Is there a gap in a four-state chain with the moves 02 ↔ 11 ↔ 20 and 21 ↔ 30?

Each site of an infinite chain has the states |0⟩, |1⟩, |2⟩, |3⟩, and H = Σhᵢ, where hᵢ acts on 2 consecutive sites as P₁ + P₂ + (1/2)P₃, with orthogonal projectors on
P₁: 2|02⟩ + |11⟩ + |20⟩
P₂: 3|21⟩ − 2|30⟩
P₃: |33⟩
Bound Δ, the infimum of the positive spectrum over all finite defects and domain walls between zero-energy states.

All bounds are rounded outwards (lower ones down, upper ones up). The percentage width comes from the printed bounds, as does the percentage after “at least”, which is rounded down.

The moves conserve the count N(1) + 2N(2) + 3N(3). Up to period 3, the repeating patterns on which no term acts are 0, 2, 01, 13, 23, 001, 031, 123 and 223.

Upper bounds. H maps a finite defect in such patterns only to other shapes and positions of it, and any positive level among these is at least Δ (z is the Bloch phase per step, tried at ±1). A search of hundreds of defects for low levels gave these examples:
- …000 2 000… and …000 11 000… form a closed class, which travels in steps of 1. On it 6H = [[5+2z+2z⁻¹,2+z⁻¹], [2+z,1]]. At z = −1 there is 1 zero mode, and the next level is 1/3.
- …000 33 000… and …000 321 000… form a closed class, which stays in place. On it 26H = [[21,−12], [−12,18]]. Here the lowest level is (39 − 3√65)/52 ≤ 0.2849.
- …222 0 222…, …222 11 222… and …222 301 222… form a closed class, which travels in steps of 1. On it 78H = [[65+26z+26z⁻¹,13+26z⁻¹,0], [13+26z,67,−36], [0,−36,24]]. At z = −1 there is 1 zero mode, and the next level is (52 − √1378)/78 ≤ 0.1908.
- …000 3210 222… reaches more than 1000 shapes. Keeping 3, 10, 40, 200, 1000 of them, always adding the narrowest neighbour (widths up to 5, 5, 6, 8, 12), and minimizing ⟨H²⟩/⟨H⟩, which ignores zero modes, gives Δ ≤ 1.08, 0.176, 0.0830, 0.0720, 0.0712.

On 3 sites, h₁+h₂ splits the strings on which it acts into connected classes. Those with the lowest nonzero levels are:
002 011 020 110 200: [[4,2,2,0,0], [2,1,1,0,0], [2,1,5,2,2], [0,0,2,1,1], [0,0,2,1,1]]/6, eigenvalues 0 (×3), 2/3, 4/3
021 030 102 111 120 201: [[106,−36,0,26,0,26], [−36,24,0,0,0,0], [0,0,52,26,26,0], [26,0,26,26,13,13], [0,0,26,13,13,0], [26,0,0,13,0,13]]/78, characteristic polynomial x³(x − 1)(468x² − 936x + 239), eigenvalues 0 (×3), (78 − √2977)/78, 1, (78 + √2977)/78
022 112 202 211 220 301: [[52,26,26,0,0,0], [26,13,13,0,0,0], [26,13,65,26,26,0], [0,0,26,67,13,−36], [0,0,26,13,13,0], [0,0,0,−36,0,24]]/78, characteristic polynomial x³(x − 1)(234x² − 468x + 181), eigenvalues 0 (×3), (78 − √1378)/78, 1, (78 + √1378)/78
023 113 203: [[4,2,2], [2,1,1], [2,1,1]]/6, eigenvalues 0 (×2), 1
033 (and 4 more with this spectrum): 1/2
212 302 311 320: [[54,−36,0,0], [−36,76,26,26], [0,26,13,13], [0,26,13,13]]/78, characteristic polynomial x²(39x² − 78x + 31), eigenvalues 0 (×2), (39 − 2√78)/39, (39 + 2√78)/39
321 330: [[18,−12], [−12,21]]/26, characteristic polynomial 26x² − 39x + 9, eigenvalues (39 − 3√65)/52, (39 + 3√65)/52

Lower bounds. Let εₘ be the least nonzero level of m consecutive terms with open ends. Terms more than 1 apart commute, so their products are ≥ 0, and ‖h‖ ≤ 1. Squaring the block and adding its translates, as Knabe did, then gives Δ ≥ (mεₘ − 1)/(m − 1), which no length below makes positive. More flexibly, a semidefinite program makes Σᵢⱼhᵢhⱼ/(m − |i − j|) − γΣhᵢ/m + Y⊗1 − 1⊗Y ≥ 0 on the block, where Y acts on the excited states of m − 1 terms, within each class of strings that they connect. Over all translates Y cancels and only distant products are missing, so H² ≥ γH and Δ ≥ γ.
m | largest matrix | εₘ ≥ | in the class of | unknowns in Y | γ | seconds
2 | 6 | 0.2848 | 321 | 3 | fails (≈ −0.16) | 0.02
3 | 18 | 0.1688 | 0212 | 32 | fails (≈ −0.0053) | 0.08
4 | 46 | 0.1208 | 00212 | 314 | 0.0164 | 1
5 | 132 | 0.0941 | 002212 | 3173 | 0.0310 | 16

What mattered at m = 4. Each version of that inequality is limited by a worst block state (uncertified), whose products at distance 0, 1, … add up to about the best γ, in units of its energy. With Y = 0 it has 6, 38, 44, 12% of its energy on successive terms, whereas Y forces equal shares.
version | % of its energy in the leading parts of h | products by distance | γ
Y = 0 | P₁: 58, P₂: 42 | 1.000, −1.172, ≈0, ≈0 | none
no products beyond distance 1 | P₁: 52, P₂: 48, the rest: <1 | 1.000, −1.052 | none
full | P₁: 61, P₂: 38, P₃: 1 | 0.9941, −0.9883, 0.0095, 0.0011 | 0.0164

So 0.0310 ≤ Δ ≤ 0.0712, a width of 56% of the upper bound. The level ε₅ exceeds Δ by at least 32%.